Weighted clusters for the spin-1/2 Heisenberg model on a modulated pyrochlore lattice, J = (1, 0.4)

Spins 1/2 sit on an infinite pyrochlore lattice with a periodic pattern of couplings. Its 3D cell has four sites (A1 to A3, B), and B(1,0,0) is B shifted by (1,0,0) cells. Each cell's twelve bonds form two symmetry classes:
class 1, J₁ = 1: A1–B, A1–B(1,0,0), A2–B, A2–B(1,0,1), A3–B, A3–B(1,−1,0) (making a connected net)
class 2, J₂ = 0.4: A1–A2, A1–A2(0,0,−1), A1–A3, A1–A3(0,1,0), A2–A3, A2–A3(0,1,1) (making sheets)
H = Σ J Sᵢ·Sⱼ counts each bond once, with ħ = 1. Bound the ground-state energy per site, e.

Bounds are rounded outwards (lower ones down, upper ones up), and a tiny safety margin can shift even round values. Unless stated otherwise, gaps and percentages come from the printed numbers.

Let c₁, c₂ be the means of ⟨S·S⟩ over each class. Then e = 1.5 c₁ + 0.6 c₂. Adding angular momenta shows 6c₁ ≥ −2 on a six-arm star (B, A1, A2, A3, A1(−1,0,0), A2(−1,0,−1), A3(−1,1,0)) and 2c₁ + c₂ ≥ −3/4 on a triangle (A1, A2, B). Multiplying by 0.05 and 0.6 and summing gives e ≥ −0.5500.

Any state bounds e from above. These repeat a unit along the given cell vectors, perhaps with commuting or disjoint gates on top, so that interval arithmetic can evaluate them on the infinite lattice.
optimized unit | repeated by | e ≤
four unentangled spins | (1,0,0) (0,1,0) (0,0,1) | −0.2312
four spins with 12 commuting gates exp(−iθSᶻSᶻ), one a bond, in local axes | (1,0,0) (0,1,0) (0,0,1) | −0.3428
one 16-site cluster | (1,1,1) (1,−1,1) (1,−1,−1) | −0.3259
one 16-site cluster joined by four 4-site gates | (1,0,2) (1,0,0) (1,−2,0) | −0.3554

For Anderson's cluster bound, spread one cell's total couplings, 6 for c₁ and 2.4 for c₂, over the matching terms in a cluster, to make an operator W. Averaged over its symmetry copies, ⟨W⟩ = 4e in the ground state, so e ≥ λ/4 for its lowest eigenvalue λ. The weights can be tuned, and other terms added with weights that cancel over equivalent places, since neither changes that average. These are six of 49 clusters tried with tuned weights, each the best trade-off of bound and simplicity in its size range, except V, picked as a weaker contrast:
I, B with four of its six neighbours: B, A1(−1,0,0), A2(−1,0,−1), A3(−1,1,0), A1
II, B with its six neighbours: B, A1, A2, A3, A1(−1,0,0), A2(−1,0,−1), A3(−1,1,0)
III, A1 with its six neighbours and four further sites: A1, B, A2, A3, B(1,0,0), A2(0,0,−1), A3(0,1,0), A1(−1,0,0), A2(−1,0,−1), A3(−1,1,0), A1(1,0,0)
IV, A1 with its six neighbours and six further sites: A1, B, B(1,0,0), A1(1,0,0), A1(−1,0,0), A2, A3, A2(0,0,−1), A3(0,1,0), A2(1,0,0), A3(1,0,0), A2(−1,0,−1), A3(−1,1,0)
V, B with its six neighbours and six further sites: B, A1, A2, A3, A1(−1,0,0), A2(−1,0,−1), A3(−1,1,0), B(1,0,0), B(−1,0,0), B(1,−1,0), B(−1,1,0), B(1,0,1), B(−1,0,−1)
VI, A1 with its six neighbours and eight further sites: A1, B, B(1,0,0), A1(1,0,0), A1(−1,0,0), B(−1,0,0), B(2,0,0), A2, A3, A2(0,0,−1), A3(0,1,0), A2(1,0,0), A3(1,0,0), A2(−1,0,−1), A3(−1,1,0)

The table has certified lower bounds on e, with the number of free weights in brackets. The gap is from a row's best bound to the best trial state's energy, relative to that energy's magnitude, 0.3554.
cluster | sites | bonds by class | equal weights | tuned weights | added pair terms | added four-site terms | gap | seconds
I | 5 | 4+3 | −0.5251 | −0.4962 (3) | none free | −0.4962 (4) | 40% | <0.1
II | 7 | 6+6 | −0.4001 | none free | none free | none free | 13% | <0.1
III | 11 | 10+9 | −0.4420 | −0.3937 (11) | −0.3937 (19) | −0.3935 (157) | 11% | 28
IV | 13 | 12+12 | −0.3948 | −0.3898 (6) | −0.3893 (9) | not run | 9.5% | 1
V | 13 | 12+6 | −0.6747 | −0.4001 (1) | none free | none free | 13% | 0.9
VI | 15 | 14+12 | −0.4854 | −0.3898 (7) | −0.3893 (14) | not run | 9.5% | 19
On IV, tuned weights close 13% of the gap from −0.3948 and added pair terms 1.3%. The 11 sites of III beat the 13 of V by 0.0066.

Number the sites of IV from 1 to 13. Each row's terms share its weight evenly.
for | terms | equal weight | mean in a ground state of that W | tuned weight
c₁ | 1–2, 1–3 | 1 | −0.157 | 1.274
c₁ | 2–5, 3–4 | 1 | −0.161 | 0.913
c₁ | 2–6, 2–7, 3–8, 3–9 | 2 | −0.179 | 1.988
c₁ | 2–12, 2–13, 3–10, 3–11 | 2 | −0.178 | 1.825
c₂ | 1–6, 1–7, 1–8, 1–9 | 0.8 | −0.183 | 1.129
c₂ | 4–10, 4–11, 5–12, 5–13 | 0.8 | −0.251 | 0.601
c₂ | 6–7, 8–9 | 0.4 | −0.250 | 0.369
c₂ | 10–11, 12–13 | 0.4 | −0.249 | 0.301
Equal weights let c₂ be −0.251 on 4–10 but −0.183 on the equivalent 1–6. Tuning gives these two terms the weights 0.15 and 0.28, and both means become −0.181 in a mixture of the tuned W's lowest states. For total Sᶻ = 1/2, 3/2, 5/2, 7/2, 9/2, W's lowest levels are −1.5595, −1.5592, −1.5592, −1.5592, −1.4112, and no other sector goes below the least of them. With these rounded weights, interval Cholesky factorization proves W ≥ −1.5595, so e ≥ −0.3899. The table's −0.3898 comes from a separate certificate, with the weights tuned to seven decimals.

That optimum still tells apart operators that the lattice makes equivalent. Added terms equalize the sets (a) and (b) in turn.
set | added terms | mean just before its turn | weight
(a) | S·S on 1–10, 1–11, 1–12, 1–13 | 0.030 | −0.0808
(a) | S·S on 4–8, 4–9, 5–6, 5–7 | 0.052 | 0.0404
(a) | S·S on 6–13, 7–12, 8–11, 9–10 | 0.052 | 0.0404
(b) | S·S on 1–4, 1–5 | 0.039 | −0.0404
(b) | S·S on 6–12, 7–13, 8–10, 9–11 | 0.063 | 0.0404
The eight earlier weights are now 1.2765, 0.9043, 2.0105, 1.8087, 1.1655, 0.5801, 0.3643, 0.2901. With this rounding, W ≥ −1.5572, so e ≥ −0.3893, a gain of 0.0006. With unrounded weights, the two steps bring 73% and 27% of the gain.

So −0.3893 ≤ e ≤ −0.3554, which is 0.1242 to 0.1581 below the unentangled state's −0.2312. Diagonalizing 20 sites with periods (1,0,2) (1,−1,−1) (0,2,1) gives an uncertified −0.3785.
uncertified mean | optimum of cluster IV | best trial state | difference × coefficient in e
c₁ | −0.1877 | −0.2457 | −0.0870
c₂ | −0.1795 | 0.0219 | 0.1208
The last column adds up to 0.0338, which differs from cluster IV's gap of 0.0339 owing to rounding.

Retuning cluster IV, without added terms, at other values of J₂ gives these bounds, beside its uncertified means:
J₂ | e ≥ | c₁ | c₂
−0.2 | −0.5648 | −0.33 | 0.24
0 | −0.4926 | −0.33 | 0.24
0.2 | −0.4213 | −0.33 | 0.24
0.6 | −0.4451 | −0.18 | −0.19
0.8 | −0.5015 | −0.18 | −0.19
1.2 | −0.6164 | −0.18 | −0.19
Used as a trial state at another J₂, the original ground state has energy e + (1.5 c₂)(J₂ − 0.4), which can't be below that row's bound. Since e ≤ −0.3554, J₂ = 1.2 gives c₂ ≥ (−0.6164 + 0.3554)/1.2 ≥ −0.218 and J₂ = 0.2 gives c₂ ≤ (−0.4213 + 0.3554)/(−0.3) ≤ 0.220.